Three strictly correlated electrons in a dot of 12 squares

In the continuous plane, the density ρ is constant on unit squares, listed with their lowest corners: A (1,0) 0.2, B (2,0) 0.4, C (1,1) 0.1, D (2,1) 0.25, E (3,1) 0.15, F (0,2) 0.2, G (1,2) 0.15, H (2,2) 0.35, J (3,2) 0.25, K (1,3) 0.2, L (2,3) 0.4, M (3,3) 0.35. Pairs at distance d repel with w = 1/d. V is the least mean repulsion of any plan, a joint distribution of the 3 positions with density ρ.

Bounds on V are rounded outwards (lower ones down, upper ones up). Gaps come from the printed numbers.

With ∫rρ = (7.2, 6.75) and ∫r²ρ = 38.80, the mean d² of a pair is at most (38.80 − 97.4/3) ≈ 6.33, which would need a fixed centre of mass. As w is falling and convex in d², V ≥ 1.192.

A plan on cell centres becomes a continuous one, with the same distances, when all particles slide together across their cells. This one gives V ≤ 1.417:
probability | cells | d² | repulsion, rounded
0.15 | AHM | 5, 13, 2 | 0.447 + 0.277 + 0.707 = 1.431
0.05 | AJL | 8, 10, 2 | 0.354 + 0.316 + 0.707 = 1.377
0.1 | BGJ | 5, 5, 4 | 0.447 + 0.447 + 0.500 = 1.394
0.05 | BHK | 4, 10, 2 | 0.500 + 0.316 + 0.707 = 1.523
0.15 | BHM | 4, 10, 2 | 0.500 + 0.316 + 0.707 = 1.523
0.1 | BJK | 5, 10, 5 | 0.447 + 0.316 + 0.447 = 1.210
0.1 | CEL | 4, 5, 5 | 0.500 + 0.447 + 0.447 = 1.394
0.2 | DFL | 5, 4, 5 | 0.447 + 0.500 + 0.447 = 1.394
0.05 | DKM | 5, 5, 4 | 0.447 + 0.447 + 0.500 = 1.394
0.05 | EGL | 5, 5, 2 | 0.447 + 0.447 + 0.707 = 1.601

For a lower bound, take any plan and round each coordinate up or down at random, independently and without bias, to a mesh of spacing h. That adds a variance of h²/6 on average, so if w″ ≤ κ the repulsion rises by at most κh²/6 for each pair and axis, or κh² in all. Lowering 1/d to (3c² − d²)/(2c³) for d < c makes κ = 2/c³. Whatever the plan, each cell's weight goes equally to its corners, giving node occupations m. So for any potential u on the nodes, the rounded plan costs at least the mesh bound, Σmu + min(repulsion − Σu), minimized over all their configurations. For h = 1 and c = 2.4, with an optimal u rounded:
y = 0, x = 1, 2, 3: m = 0.05, 0.15, 0.1; u = 0.003, 0.06, 0.06
y = 1, x = 1, 2, 3, 4: m = 0.075, 0.2375, 0.2, 0.0375; u = 0.156, 0.301, 0.285, 0.14
y = 2, x = 0, 1, 2, 3, 4: m = 0.05, 0.1125, 0.2125, 0.25, 0.1; u = 0.022, 0.226, 0.426, 0.411, 0.212
y = 3, x = 0, 1, 2, 3, 4: m = 0.05, 0.1375, 0.275, 0.3375, 0.15; u = 0, 0.22, 0.373, 0.37, 0.175
y = 4, x = 1, 2, 3, 4: m = 0.05, 0.15, 0.1875, 0.0875; u = 0.075, 0.182, 0.184, 0.046
Rounded down, Σmu is 0.7551 and the minimum is 0.4341, with particles at (2, 2), (2, 2) and (4, 4).

Finer meshes, with upper bounds from sliding plans across cells of side h (the best of which stands for V in gap/V), give
h | nodes | c | mesh bound | κh², rounded up | V ≥ | V ≤ | gap/V | time
1 | 21 | 2.4 | 1.189 | 0.145 | 1.044 | 1.417 | 28% | 0.02 s
1/2 | 65 | 2.1 | 1.263 | 0.054 | 1.209 | 1.331 | 9.3% | 0.08 s
1/3 | 133 | 2 | 1.280 | 0.028 | 1.252 | 1.321 | 5.3% | 0.4 s
1/4 | 225 | 1.9 | 1.292 | 0.019 | 1.273 | 1.318 | 3.4% | 1 s
1/6 | 481 | 1.9 | 1.2945 | 0.0081 | 1.2864 | 1.3142 | 2.1% | 13 s

Averages over the finest plan (uncertified):
one electron in | the others' centre | nearest neighbour
A, around (1.5, 0.5) | (2.7, 2.9) | 2.3
B, around (2.5, 0.5) | (2.5, 3.0) | 2.2
C, around (1.5, 1.5) | (3.0, 2.6) | 2.1
D, around (2.5, 1.5) | (2.1, 3.0) | 2.0
E, around (3.5, 1.5) | (1.9, 2.6) | 2.0
F, around (0.5, 2.5) | (2.8, 2.3) | 2.3
G, around (1.5, 2.5) | (3.1, 2.0) | 2.0
H, around (2.5, 2.5) | (2.4, 2.0) | 1.9
J, around (3.5, 2.5) | (1.9, 2.2) | 1.9
K, around (1.5, 3.5) | (2.8, 1.8) | 2.0
L, around (2.5, 3.5) | (2.3, 1.6) | 1.9
M, around (3.5, 3.5) | (2.1, 1.7) | 1.9